The second gap of the optical lattice 10 cos 2x

An atom on the infinite line has H = −d²/dx² + V with V = 10 cos 2x, of period π, in recoil units. Bound the gap between bands 2 and 3.

Bounds are rounded outwards (lower ones down, upper ones up). Percentages, and bounds on the gap for this V, come from the printed numbers.

V is even, so by Floquet theory gap n lies between the levels aₙ and bₙ that grow out of cos nx and sin nx. Here they are a₂ and b₂, of period π. Adding the amplitudes gives V ≥ v = −10.

a₂ is the second level among 1, cos 2x, cos 4x, …, where
V × 1 = 10 cos 2x
V cos 2x = 5 + 5 cos 4x
V cos 4x = 5 cos 2x + 5 cos 6x
Twice the mean of f(H − E)g, for f and g up to cos 4x, is the matrix

  [−2E, 10, 0]
  [10, 4 − E, 5]
  [0, 5, 16 − E]

At E = 7.61 its pivots in Gaussian elimination (exact in sign) are −15.2, 2.96 and −0.0551. As two are negative, min–max gives a₂ < 7.61. On the omitted waves H − E ≥ q² + v − E, where q ≥ 6 is the wave number. So the Schur complement is at least the matrix minus Σ uuᵀ/(q² + v − E), with u each wave's column of couplings. For the lower bound take E = 7.36:

omitted | u | denominator
cos 6x | (0, 0, 5) | 36 − 10 − 7.36 = 18.64

The entries that change are
(3, 3): 8.64 − 25/18.64 ≈ 7.2988

The pivots become −14.7, 3.43 and 0.0176. As only one is negative, a₂ ≥ 7.36.

b₂ is the lowest level among sin 2x, sin 4x, sin 6x, …, where
V sin 2x = 5 sin 4x
V sin 4x = 5 sin 2x + 5 sin 6x
V sin 6x = 5 sin 4x + 5 sin 8x
Up to sin 6x the matrix is

  [4 − E, 5, 0]
  [5, 16 − E, 5]
  [0, 5, 36 − E]

At E = 2.11 its pivots are 1.89, 0.662 and −3.85. As one is negative, b₂ < 2.11. For the lower bound take E = 2.09:

omitted | u | denominator
sin 8x | (0, 0, 5) | 64 − 10 − 2.09 = 51.91

The entries that change are
(3, 3): 33.91 − 25/51.91 ≈ 33.428

The pivots become 1.91, 0.821 and 2.98. As none is negative, b₂ ≥ 2.09.

So 5.25 ≤ a₂ − b₂ ≤ 5.52. With other numbers of waves in each sector:

waves | b₂ | a₂ | uncertainty/gap | time
2 | [2.06, 2.19] | [3.9, 9.4] | 105% | 3 ms
3 | [2.0992, 2.1006] | [7.36, 7.61] | 4.7% | 2 ms
4 | [2.0994599, 2.0994652] | [7.4485, 7.4517] | 0.060% | 2 ms
5 | [2.09946044, 2.09946046] | [7.449108, 7.449122] | 0.00026% | 2 ms

The gap therefore lies in [5.34964754, 5.34966156]. Against a₂ ≈ 7.4491, the upper bound from three waves, 7.6013, is 0.1522 too high and the lower one, 7.3634, is 0.0857 too low. Aronszajn's projection of V − v on the same waves leaves it 0.0317 too low.

Perturbatively, a₂ − b₂ is about twice the amplitude for scattering from wave number −2 to 2. Keeping only forward steps:
−2 → 0 → 2: 5×5/4 ≈ 6.25
Twice that is about 12.5, which is 2.34 times the true value.

Changing one amplitude:

amplitude of cos 2x | a₂ − b₂
2.5 | [0.679, 0.680]
5 | [2.12, 2.13]
10 | [5.34, 5.35]
20 | [10.0, 10.1]